Casimir bounds for Mn₆ as an octahedron

Sites 1, 4, 5 are Mn⁴⁺ (s = 3/2); sites 2, 3, 6 are Mn³⁺ (s = 2). H = Σ J Sᵢ·Sⱼ over 12 bonds (model values, cm⁻¹):
J = 40 on 1–4, 1–5, 4–5
J = 30 on 1–2, 1–3, 2–5, 3–4, 4–6, 5–6
J = 12 on 2–3, 2–6, 3–6
Bound E₀, the lowest of its 8000 energies, by splitting H into solvable pieces.

Bounds are rounded outwards (lower ones down, upper ones up). Gaps, the slack and its shares come from the printed numbers.

If H is a sum of pieces, E₀ is at least the sum of their lowest eigenvalues. S(A) sums the spins on the sites A, so S(A)² = Σ s(s+1) + 2Σ Sᵢ·Sⱼ. Two such spins of sizes a and b, coupled to c (written a ⊗ b → c), have S(A)·S(B) = [c(c+1) − a(a+1) − b(b+1)]/2. Images are under the 6 symmetries generated by (2 3)(4 5) and (1 5)(3 6).

Minimizing each bond, E₀ ≥ −6×30×(3/2)×(2 + 1) − 3×40×(3/2)×(3/2 + 1) − 3×12×2×(2 + 1) = −1476. That would need S₂·S(1,3,5,6) = −2×4.5 − 2×6 = −21, below its minimum −16.

A star is a site with some of its neighbours. A linear program shares the couplings among stars:
  20 S₁·S(2,3,4,5) ≥ −20×(3/2)×(7 + 1) = −240; likewise S₄·S(1,3,5,6) and S₅·S(1,2,4,6)
  6 S₂·S(1,3,5,6) ≥ −6×2×(7 + 1) = −96; likewise S₃·S(1,2,4,6) and S₆·S(2,3,4,5)
  4 S₁·S(2,3) ≥ −4×(3/2)×(4 + 1) = −30; likewise S₄·S(3,6) and S₅·S(2,6)
Pairs in several pieces get their full J: 20 + 6 + 4 = 30 on 1–2; 2×20 = 40 on 1–4; 2×6 = 12 on 2–3 (and pairs equivalent by symmetry). So E₀ ≥ −3×240 − 3×96 − 3×30 = −1098. No weights do better: ⟨Sᵢ·Sⱼ⟩ = −3.75 on 1–2, 1–3, 2–5, 3–4, 4–6, 5–6; −2.25 on 1–4, 1–5, 4–5; −4.25 on 2–3, 2–6, 3–6 obeys all such inequalities at this energy. But it makes S(1,2,3)² = 15.75 + 2×(−2×3.75 − 4.25) = −7.75, below its minimum 0.75.

Adding triangles:
  6 S(1,2,3)² ≥ 6×(1/2)×(3/2) = 4.5; likewise S(2,5,6)² and S(3,4,6)²
  9 S(1,2,5)² ≥ 0; likewise S(1,3,4)² and S(4,5,6)²
  11 S(1,4,5)² ≥ 11×(1/2)×(3/2) = 8.25
Pairs in several pieces get their full J: 18 + 12 = 30 on 1–2; 22 + 18 = 40 on 1–4 (and pairs equivalent by symmetry). Subtract the squares' s(s+1) terms, 105×3.75 + 63×6 = 771.75. So E₀ ≥ 3×4.5 + 8.25 − 771.75 = −750. Bicliques such as S(1,6)·S(2,3,4,5) gain nothing.

S(A)², S(B)² and S(A)·S(B) commute, so mixed pieces are solvable too, bonded or not:
  (83/72) S(1…6)² ≥ (83/72)×(1/2)×(3/2) = 83/96
  14 S₁·S(2,3,4,5) + (21/8) S(2,3,4,5)² is least at 3/2 ⊗ 4 → 5/2: 14×(−15/2) + (21/8)×20 = −105/2 [3 images]
  (20/9) S(1,2)·S(3,5) + 2 S(1,2)² − (461/144) S(3,5)² is least at 5/2 ⊗ 7/2 → 1: (20/9)×(−45/4) + 2×(35/4) − (461/144)×(63/4) = −3707/64 [6 images]
Pairs in several pieces get their full J: 14 + 21/4 + 4 + 83/36 + 2×20/9 = 30 on 1–2; 2×14 + 21/4 + 83/36 + 2×20/9 = 40 on 1–4; 2×21/4 + 83/36 − 2×461/72 = 0 on 1–6; 21/4 + 83/36 + 2×20/9 = 12 on 2–3 (and pairs equivalent by symmetry). Subtract the squares' s(s+1) terms, 12×(15/4) + 12×6 = 117. So E₀ ≥ 83/96 − 3×105/2 − 6×3707/64 − 117 = −3727/6.

Any state's mean energy bounds E₀ from above. A collinear state with 2, 4 down frustrates 1–3, 1–5, 3–6, 5–6 and gives −6×90 − 2×48 + 48 + 3×90 = −318. In a coupled state Sᵢ acts as gᵢS(A) (projection theorem), with g = 1 at first. Joining A to B adds the energy K times the product S(A)·S(B), where K = Σ J gᵢgⱼ over the bonds between them:
  Align S(1,6) to 7/2: g = 3/7 for s = 3/2 and 4/7 for s = 2.
  Align S(2,4) to 7/2: g = 3/7 for s = 3/2 and 4/7 for s = 2.
  Align S(3,5) to 7/2: g = 3/7 for s = 3/2 and 4/7 for s = 2.
  S(1,6) with S(2,4), 7/2 ⊗ 7/2 → 4: product (20 − 15.75 − 15.75)/2 = −5.75, K = 2×30×(3/7)×(4/7) + 40×(3/7)×(3/7) + 12×(4/7)×(4/7) = 1272/49, energy −7314/49; g scales by 1/2 and 1/2.
  S(1,2,4,6) with S(3,5), 4 ⊗ 7/2 → 1/2: product (0.75 − 20 − 15.75)/2 = −17.5, K = 2×30×(3/14)×(4/7) + 2×40×(3/14)×(3/7) + 2×12×(2/7)×(4/7) + 2×30×(2/7)×(3/7) = 1272/49, energy −3180/7.
So E₀ ≤ −7314/49 − 3180/7 = −29574/49, with S = 1/2.

method | certified E₀ | relative gap to −605.68
12 bonds | ≥ −1476.00 | 144%
+ 66 stars | ≥ −1098.00 | 81%
+ 8 triangles | ≥ −750.00 | 24%
+ 30 bicliques | ≥ −750.00 | 24%
10 pieces as above | ≥ −621.17 | 2.6%
SDP, ⟨O†O⟩ ≥ 0 for O linear in the spins (4 moments, <0.1 s) | ≥ −759.91 | 25%
SDP, O quadratic (30 moments, <0.1 s) | ≥ −614.06 | 1.4%
collinear | ≤ −318.00 | 47%
coupled | ≤ −603.55 | 0.35%
diagonalization (blocks ≤ 183, <0.1 s) | −605.69 to −605.68 | 0

Uncertified ⟨Sᵢ·Sⱼ⟩, averaged over images, in one of the degenerate ground states (coupled state in brackets): −1.94 (−1.90) on 1–2, −1.41 (−1.42) on 1–4, −2.44 (−2.53) on 2–3. The last split's slack, −605.68 + 621.17 = 15.49, divides among its pieces by how far their means in that state (from unrounded correlations) exceed their minima:
piece | mean | minimum | share with images
(20/9) S(1,2)·S(3,5) + 2 S(1,2)² − (461/144) S(3,5)² | −55.67 | −3707/64 | 87%
14 S₁·S(2,3,4,5) + 2.625 S(2,3,4,5)² | −51.83 | −52.5 | 13%
(83/72) S(1…6)² | 83/96 | 83/96 | 0%

Diagonalization finds S = 1/2 for the ground state. It puts other total spins, led by 3/2, above −576.50, so at least 29.18 cm⁻¹ higher.